Bound states of a network with nine attractive vertices and one lead

The wires are AB, BM, BN, CF, EG, FH, HI, HJ, JK, KL, KN of length 1; AC, AD, DE, FG, KM of length 2. A half-infinite lead starts at F. A continuous ψ has the energy ∫ψ′² + Σαψ(vertex)², with α = −2 at A, C, D, E, F, G, J, M and N; α = 0 at B, H, I, K and L. Count the levels λ = −κ² below the continuum, and bound them.

Bounds on λ and κ are rounded outwards (lower ones down, upper ones up), and for the supersolution κ coth κℓ is rounded down and κ/sinh κℓ up. Percentages and factors come from the printed bounds, and are rounded up.

For given vertex values, named after the vertices, the least energy is approached with ψ linear on the wires and nearly constant on the leads:

3B² − C²/2 − D² − E²/2 + F²/2 − G²/2 + 3H² + I² + 7K²/2 + L² − M²/2 − 2AB − AC − AD − 2BM − 2BN − 2CF − DE − 2EG − FG − 2FH − 2HI − 2HJ − 2JK − 2KL − KM − 2KN
= (I − H)² + (L − K)² − (1/2)(C + A + 2F)² − (D + A/2 + E/2)² − (1/4)(E − A + 4G)² + (7/2)(G − 2A/7 − F/7)² + (5/7)(A − 7B/5 + 6F/5)² + (7/5)(F + 6B/7 − 5H/7)² + (9/7)(H + 2B/3 − 7J/9)² − (7/9)(J − 6B/7 + 9K/7)² − (1/2)(M + 2B + K)² + (18/7)(B + K/18 − 7N/18)² + (77/18)(K − 17N/77)² − (46/77)N².

With six negative squares, there are exactly six negative levels.

Cutting every wire at its midpoint lowers all levels, and forcing ψ = 0 at a vertex's neighbours raises the lowest. Either way, each attractive vertex is left at the centre of a star, whose κ solves one equation.

vertex | cut star | pinned star
A | κ[tanh(κ/2) + 2 tanh(κ)] = 2, κ ≤ 1.005 | unbound: Σ1/ℓ = 2 ≥ 2
C, E, G, M | κ[tanh(κ/2) + tanh(κ)] = 2, κ ≤ 1.362 | κ[coth(κ) + coth(2κ)] = 2, κ ≥ 0.742
D | κ[2 tanh(κ)] = 2, κ ≤ 1.2 | κ[2 coth(2κ)] = 2, κ ≥ 0.957
F | κ[1 + 2 tanh(κ/2) + tanh(κ)] = 2, κ ≤ 0.818 | unbound: Σ1/ℓ = 5/2 ≥ 2
J, N | κ[2 tanh(κ/2)] = 2, κ ≤ 1.544 | unbound: Σ1/ℓ = 2 ≥ 2

So −2.39 ≤ λ₁ ≤ −0.915.

For given vertex values, the least energy plus κ²∫ψ² is a quadratic form. Its matrix Q has the diagonal α + κ×(leads) + Σκ coth κℓ and the off-diagonals −κ/sinh κℓ. At κ = 1.3, (κ coth κℓ, κ/sinh κℓ) is (1.508, 0.766) for ℓ = 1; (1.314, 0.195) for ℓ = 2. Rounded down and applied to (2, 2, 3, 8, 22, 2, 21, 1, 1, 2, 1, 1, 3, 3), Q gives

A: 2.136×2 − 0.766×2 − 0.195×(3 + 8) = 0.595
B: 4.524×2 − 0.766×(2 + 3 + 3) = 2.92
C: 0.822×3 − 0.195×2 − 0.766×2 = 0.544
D: 0.628×8 − 0.195×(2 + 22) = 0.344
E: 0.822×22 − 0.195×8 − 0.766×21 = 0.438
F: 3.630×2 − 0.766×(3 + 1) − 0.195×21 = 0.101
G: 0.822×21 − 0.766×22 − 0.195×2 = 0.02
H: 4.524×1 − 0.766×(2 + 1 + 2) = 0.694
I: 1.508×1 − 0.766×1 = 0.742
J: 1.016×2 − 0.766×(1 + 1) = 0.5
K: 5.838×1 − 0.766×(2 + 1 + 3) − 0.195×3 = 0.657
L: 1.508×1 − 0.766×1 = 0.742
M: 0.822×3 − 0.766×2 − 0.195×1 = 0.739
N: 1.016×3 − 0.766×(2 + 1) = 0.75

Such a positive vector with no negative row (a supersolution) makes Q positive semidefinite, so λ₁ ≥ −1.69. In general Q has one negative pivot for each level below −κ². Take the pivots from A to N.

At κ = 1.292 they are 2.12, 4.23, 0.790, 0.594, 0.745, 2.86, 0.0040, 3.56, 1.34, 0.820, 5.10, 1.39, 0.650, 0.672, and at 1.291 the negative one is G's −0.00054, so −1.6693 ≤ λ₁ ≤ −1.6666.
At κ = 1.077 they are 1.57, 3.64, 0.420, 0.162, 0.070, 0.930, −13.3, 3.56, 1.17, 0.494, 3.79, 1.18, 0.244, 0.0059, and at 1.076 the negative ones are G's −16 and N's −0.0017, so −1.1600 ≤ λ₂ ≤ −1.1577.
At κ = 0.988 they are 1.36, 3.38, 0.266, −0.030, 2.96, 0.059, −1.44, 4.66, 1.15, 0.434, 3.26, 1.08, 0.149, 0.024, and at 0.987 the negative ones are D's −0.032, G's −2.4 and N's −0.0059, so −0.9762 ≤ λ₃ ≤ −0.9741.
At κ = 0.973 they are 1.32, 3.34, 0.240, −0.065, 1.55, −0.289, 0.213, 1.94, 0.917, 0.058, −7.90, 1.39, 0.352, 0.091, and at 0.972 the negative ones are D's −0.067, F's −0.31, J's −0.22 and N's −0.016, so −0.9468 ≤ λ₄ ≤ −0.9447.
At κ = 0.837 they are 1.02, 2.89, −0.011, 1.31, 0.040, −207, −1.71, 3.71, 1.01, 0.187, 0.307, −1.37, 0.056, 0.053, and at 0.836 the negative ones are C's −0.013, F's −438, G's −1.7, L's −1.8 and N's −0.28, so −0.7006 ≤ λ₅ ≤ −0.6988.
At κ = 0.558 they are 0.486, 1.45, −0.994, −0.779, 0.0091, −14.0, 23.9, 3.04, 0.805, −0.203, 8.44, 0.995, −0.625, 0.0010, and at 0.557 the negative ones are C's −1.0, D's −0.78, F's −17, J's −0.20, M's −0.63 and N's −0.00052, so −0.3114 ≤ λ₆ ≤ −0.3102.

Against those upper bounds, κ² of the deepest cut stars overstates the binding energies by at most 44%, a factor of 2.1, 91%, 97%, a factor of 2.7 and a factor of 6.0, and the supersolution, with κ set just above the numerical ground state's, overstates the first by at most 1.5%.

With R the inverse of the zero-energy form's matrix, changing one α by −1/Rᵥᵥ makes that form singular, and a level passes through zero.

vertex | α | Rᵥᵥ | the count becomes
A | −2 | 129/46 | 7 for α < −304/129 ≈ −2.36
B | 0 | 7/46 | 7 for α < −46/7 ≈ −6.57
C | −2 | 5/46 | 7 for α < −56/5
D | −2 | −3/46 | 5 for α ≥ 40/3
E | −2 | 33/46 | 7 for α < −112/33 ≈ −3.39
F | −2 | 33/46 | 7 for α < −112/33 ≈ −3.39
G | −2 | 21/46 | 7 for α < −88/21 ≈ −4.19
H | 0 | 7/46 | 7 for α < −46/7 ≈ −6.57
I | 0 | 53/46 | 7 for α < −46/53 ≈ −0.868
J | −2 | −27/46 | 5 for α ≥ −8/27 ≈ −0.296
K | 0 | 7/46 | 7 for α < −46/7 ≈ −6.57
L | 0 | 53/46 | 7 for α < −46/53 ≈ −0.868
M | −2 | −85/46 | 5 for α ≥ −124/85 ≈ −1.46
N | −2 | −77/46 | 5 for α ≥ −108/77 ≈ −1.40